An infinite zigzag chain of HeH, with a cell of 2.3 bohr

The chain runs along x with period a = 2.3 bohr, and each cell holds He at (0, 0.35, 0) and H at (1/2, −0.35, 0), given as (x/a, y, z) with y and z in bohr. The nuclei are clamped point charges, Z = 2 and 1. Electrons, N = 3 per cell, move in all of three-dimensional space with kinetic energy p²/2 and repulsion 1/r (atomic units). Bound the ground-state energy per cell, e, in the limit of long periodic supercells. Then do the same for a second geometry (zigzag chain), with N = 3. That chain runs along x with period a = 3.7 bohr, and each cell holds He at (0, 0.55, 0) and H at (1/2, −0.55, 0), given as (x/a, y, z) with y and z in bohr.

Bounds are rounded outwards (lower ones down, upper ones up). Gaps, percentages and bounds on energy differences come from the printed numbers.

From below. Replace the repulsion by erf(r/s)/r with s = 1.1, which is smaller and has a positive Fourier transform. Its energy then lies above its tangent at any reference charge (Onsager). Neutralize each nucleus by Gaussian clouds ∝ exp(−r²/w²), with the charges He 1.5 (w = 0.55) + 0.5 (w = 2.7); H 0.6 (w = 0.66) + 0.4 (w = 2.1). The electrons become independent, and a cloud of charge q adds q erf(r/√(w² + s²))/r to its nucleus's potential, which makes it short-ranged:

r | 0.3 | 0.7 | 1 | 2 | 3
He | −5.1 | −1.4 | −0.69 | −0.099 | −0.025
H | −2.6 | −0.76 | −0.38 | −0.055 | −0.010

The constants per cell are −N/(s√π) = −1.539 for the electrons' self-energy, −1.542 for the clouds', and 1.399 from the leftover repulsions Σqq′ erfc(d/√(w² + w′² + s²))/d between sites at distance d. They come from these pairs, at unrounded d:

pair | d | number per cell | energy
He–H | 1.346 | 2 | 1.028
He–He | 2.300 | 1 | 0.238
H–H | 2.300 | 1 | 0.064
He–H | 3.520 | 2 | 0.049
He–He | 4.600 | 1 | 0.015
others | – | – | 0.005

Neumann walls can only lower the levels, so cut space at a centred tube of cross-section 9 × 8. Outside it the potential exceeds −0.018, so nothing there lies below the Fermi level, −0.0342. Each screened nucleus's potential is negative from the walls on, so adding its mirror images lowers the potential inside and makes it periodic. Those bands are certified with 3859 cosine and plane waves, where a Schur complement for the others costs 0.16, and on 35 k-points, where concavity in k costs 0.0023. With both allowances they sum to at least −2.596, and the occupied ones, with all but the farthest waves' part of that complement, are:

band | parity | near k = 0 | sampled range | electrons | energy
1 | even in z | −1.466 | −1.466 to −0.939 | 2 | −2.481
2 | even in z | −0.091 | −0.100 to 0.163 | 0.77 | −0.058
3 | odd in z | −0.042 | −0.042 to 0.618 | 0.23 | −0.009
The energies total −2.548. Concavity, the farthest waves and rounding take off another 0.048.

From above. Take Bloch orbitals that vanish on the walls (3485 waves, periodic parts frozen around each of 12 k-points). Confining the electric field to the tube can only raise its energy (Thomson), which bounds the electrostatics by an Ewald sum over mirror images. The freezing damps exchange at separation r by no more than a factor 1 − (r/15)², and what lies beyond is negative and dropped.

trial state | kinetic | ions and Hartree ≤ | exchange ≤ | e ≤ | time
unpolarized | 4.013 | −5.440 | −1.381 | −2.80 | 6 s

The lower bound depends on the clouds as follows, each with its own s. The sums list the three constants in the order above, and gaps are relative to the trial state's exchange energy.

clouds | s | constants + bands | e ≥ | gap to −2.80, over 1.381 | time
points (w = 0) | 1.6 | −1.058 − 1.763 + 0.789 − 2.592 | −4.63 | 133% | 38 s
He 2 (w = 0.71); H 1 (w = 1.9) | 1.1 | −1.539 − 1.710 + 1.422 − 2.468 | −4.30 | 109% | 38 s
He 1.5 (w = 0.55) + 0.5 (w = 2.7); H 0.6 (w = 0.66) + 0.4 (w = 2.1) | 1.1 | −1.539 − 1.542 + 1.399 − 2.596 | −4.28 | 107% | 37 s

At fixed clouds, s trades two losses, measured here in the best trial state: the dropped repulsion erfc(r/s)/r, mirror images included, and the energy of the density's fluctuations about its mean.

s | dropped repulsion | fluctuations | constants + bands | e ≥
0.5 | 0.166 | 2.16 | −3.385 − 2.053 + 1.129 − 1.255 | −5.57
0.77 | 0.350 | 1.10 | −2.198 − 1.805 + 1.226 − 1.820 | −4.60
1.1 | 0.628 | 0.599 | −1.539 − 1.542 + 1.399 − 2.596 | −4.28
1.4 | 0.912 | 0.386 | −1.209 − 1.353 + 1.598 − 3.427 | −4.40
1.7 | 1.21 | 0.268 | −0.996 − 1.203 + 1.819 − 4.267 | −4.65

The walls can also be moved in. The spreads are the electrons' uncertified rms y and z.

tube | potential outside ≥ | e ≥ (Neumann) | spread | e ≤ (Dirichlet) | spread
6 × 5 | −0.15 | −4.39 | some at the floor | −2.69 | 0.842, 0.610
7 × 6 | −0.073 | −4.31 | some at the floor | −2.76 | 0.902, 0.650
9 × 8 | −0.018 | −4.28 | 1.12, 0.979 | −2.80 | 0.975, 0.687

So −4.28 ≤ e ≤ −2.80, a gap of 0.493 per electron. Per cell it is 107% of the trial exchange energy and 53% of the upper bound's size. Narrowing the tube to 6 × 5 costs 0.11 below and 0.11 above, and there the proved floor outside, which is not sharp, limits the Fermi level. At s = 1.1 the two losses make up 42.4% and 40.5% of the gap, and the band sum's allowances 11.0%, which leaves 6.1% for the rest.

The second chain. With s = 1.4 and the clouds He 1.2 (w = 0.45) + 0.8 (w = 1.3); H 0.6 (w = 0.83) + 0.4 (w = 2.3), the pair terms include 0.322 from 2 He–H at 2.152, 0.008 from 1 He–He at 3.700, 0.015 from 1 H–H at 3.700 and 0.001 from 2 He–H at 5.658. In a tube of 10 × 8, the floor outside is −0.0055 and the bands fill to −0.0632:

band | parity | near k = 0 | sampled range | electrons | energy
1 | even in z | −0.967 | −0.967 to −0.896 | 2 | −1.865
2 | even in z | −0.066 | −0.085 to −0.044 | 0.82 | −0.060
3 | odd in z | 0.032 | −0.082 to 0.156 | 0.18 | −0.015
The energies total −1.940. Concavity, the farthest waves and rounding take off another 0.060.

trial state | kinetic | ions and Hartree ≤ | exchange ≤ | e ≤ | time
unpolarized | 3.117 | −5.002 | −1.169 | −3.05 | 2 s

clouds | s | constants + bands | e ≥ | gap to −3.05, over 1.169 | time
points (w = 0) | 1.7 | −0.996 − 1.659 + 0.139 − 1.933 | −4.45 | 120% | 24 s
He 2 (w = 0.8); H 1 (w = 1.5) | 1.4 | −1.209 − 1.476 + 0.325 − 1.973 | −4.34 | 110% | 23 s
He 1.2 (w = 0.45) + 0.8 (w = 1.3); H 0.6 (w = 0.83) + 0.4 (w = 2.3) | 1.4 | −1.209 − 1.469 + 0.346 − 2.000 | −4.34 | 110% | 24 s

s | dropped repulsion | fluctuations | constants + bands | e ≥
0.63 | 0.161 | 1.67 | −2.687 − 2.096 + 0.219 − 0.727 | −5.30
0.98 | 0.313 | 0.839 | −1.727 − 1.772 + 0.261 − 1.297 | −4.54
1.4 | 0.511 | 0.456 | −1.209 − 1.469 + 0.346 − 2.000 | −4.34
1.8 | 0.708 | 0.291 | −0.940 − 1.252 + 0.458 − 2.690 | −4.43
2.1 | 0.859 | 0.220 | −0.806 − 1.123 + 0.556 − 3.179 | −4.56

tube | potential outside ≥ | e ≥ (Neumann) | spread | e ≤ (Dirichlet) | spread
7 × 5 | −0.077 | −4.38 | 1.06, 0.763 | −3.01 | 0.875, 0.641
8 × 6 | −0.031 | −4.35 | 1.07, 0.788 | −3.05 | 0.904, 0.689
10 × 8 | −0.0055 | −4.34 | 1.15, 1.01 | −3.05 | 1.08, 0.773

So −4.34 ≤ e ≤ −3.05, a gap of 0.430 per electron. Per formula unit, the second energy minus the first lies between −1.54 and 1.23, though the upper bounds alone differ by −0.25.